Casimir bounds for V₁₂ as an open chain of 12

All 12 sites are V⁴⁺ (s = 1/2). H = Σ J Sᵢ·Sⱼ over 11 bonds (model values, cm⁻¹):
J = 40 on 2–3, 4–5, 6–7, 10–11
J = 20 on 1–2, 3–4, 5–6, 7–8, 8–9, 9–10, 11–12
Bound E₀, the lowest of its 4096 energies, by splitting H into solvable pieces.

Bounds are rounded outwards (lower ones down, upper ones up). Gaps, the slack and its shares come from the printed numbers.

If H is a sum of pieces, E₀ is at least the sum of their lowest eigenvalues. S(A) sums the spins on the sites A, so S(A)² = Σ s(s+1) + 2Σ Sᵢ·Sⱼ. Two such spins of sizes a and b, coupled to c (written a ⊗ b → c), have S(A)·S(B) = [c(c+1) − a(a+1) − b(b+1)]/2.

Minimizing each bond, E₀ ≥ −7×20×(1/2)×(1/2 + 1) − 4×40×(1/2)×(1/2 + 1) = −225. That would need S₂·S(1,3) = −2×0.75 = −1.5, below its minimum −1.

A star is a site with some of its neighbours. A linear program shares the couplings among stars:
  20 S₂·S(1,3) ≥ −20×(1/2)×(1 + 1) = −20
  20 S₃·S(2,4) ≥ −20×(1/2)×(1 + 1) = −20
  20 S₆·S(5,7) ≥ −20×(1/2)×(1 + 1) = −20
  20 S₈·S(7,9) ≥ −20×(1/2)×(1 + 1) = −20
  20 S₁₀·S(9,11) ≥ −20×(1/2)×(1 + 1) = −20
  20 S₁₁·S(10,12) ≥ −20×(1/2)×(1 + 1) = −20
  40 S₄·S₅ ≥ −40×(1/2)×(1/2 + 1) = −30
  20 S₆·S₇ ≥ −20×(1/2)×(1/2 + 1) = −15
Pairs in several pieces get their full J: 2×20 = 40 on 2–3, 6–7, 10–11. So E₀ ≥ −20 − 20 − 20 − 20 − 20 − 20 − 30 − 15 = −165.

Any state's mean energy bounds E₀ from above. A collinear state with 2, 4, 6, 8, 10, 12 down satisfies every bond and gives −4×10 − 7×5 = −75. In a coupled state Sᵢ acts as gᵢS(A) (projection theorem), with g = 1 at first. Joining A to B adds the energy K times the product S(A)·S(B), where K = Σ J gᵢgⱼ over the bonds between them:
  Align S(1,9) to 1: g = 1/2.
  Align S(10,12) to 1: g = 1/2.
  S₄ with S₅, 1/2 ⊗ 1/2 → 0: product (0 − 0.75 − 0.75)/2 = −0.75, K = 40, energy −30.
  S₆ with S₇, 1/2 ⊗ 1/2 → 0: product (0 − 0.75 − 0.75)/2 = −0.75, K = 40, energy −30.
  S(10,12) with S₁₁, 1 ⊗ 1/2 → 1/2: product (0.75 − 2 − 0.75)/2 = −1, K = 40×(1/2) + 20×(1/2) = 30, energy −30; g scales by (2 − 1)/0.75 = 4/3 and −1/3.
  S₂ with S₃, 1/2 ⊗ 1/2 → 0: product (0 − 0.75 − 0.75)/2 = −0.75, K = 40, energy −30.
  S₈ with S(10,11,12), 1/2 ⊗ 1/2 → 1: product (2 − 0.75 − 0.75)/2 = 0.25, K = 0, energy 0; g scales by 1/2 and 1/2.
  S(1,9) with S(8,10,11,12), 1 ⊗ 1 → 0: product (0 − 2 − 2)/2 = −2, K = 20×(1/2)×(1/2) + 20×(1/3)×(1/2) = 25/3, energy −50/3.
So E₀ ≤ −4×30 − 50/3 = −410/3, with S = 0.

method | certified E₀ | relative gap to −145.615
11 bonds | ≥ −225.00 | 55%
+ 10 stars | ≥ −165.00 | 13%
+ mixtures of S(A)², S(B)², S(A)·S(B) on pairs, ≤ 6 connected sites, stars or bicliques (<0.1 s) | ≥ −165.00 | 13%
SDP, ⟨O†O⟩ ≥ 0 for O linear in the spins (66 moments, <0.1 s) | ≥ −225.01 | 55%
SDP, O quadratic (1551 moments, 2 s) | ≥ −145.674 | 0.041%
collinear | ≤ −75.00 | 48%
coupled | ≤ −136.66 | 6.1%
diagonalization (blocks ≤ 297, <0.1 s) | −145.616 to −145.615 | 0

Uncertified ⟨Sᵢ·Sⱼ⟩ in the ground state (coupled state in brackets): −0.279 (0.000) on 1–2, −0.654 (−0.750) on 2–3, −0.145 (0.000) on 3–4, −0.704 (−0.750) on 4–5, −0.135 (0.000) on 5–6, −0.693 (−0.750) on 6–7, −0.186 (0.000) on 7–8, −0.638 (−0.500) on 8–9, −0.233 (−0.333) on 9–10, −0.622 (−0.500) on 10–11, −0.317 (−0.500) on 11–12. The last split's slack, −145.615 + 165 = 19.385, divides among its pieces by how far their means in that state (from unrounded correlations) exceed their minima:
piece | mean | minimum | share
20 S₃·S(2,4) | −16.0 | −20 | 21%
20 S₈·S(7,9) | −16.5 | −20 | 18%
20 S₆·S(5,7) | −16.6 | −20 | 18%
20 S₁₀·S(9,11) | −17.1 | −20 | 15%
40 S₄·S₅ | −28.2 | −30 | 9%
20 S₂·S(1,3) | −18.7 | −20 | 7%
20 S₁₁·S(10,12) | −18.8 | −20 | 6%
20 S₆·S₇ | −13.9 | −15 | 6%

Diagonalization finds S = 0 for the ground state. It puts other total spins, led by 1, above −145.357, so at least 0.258 cm⁻¹ higher.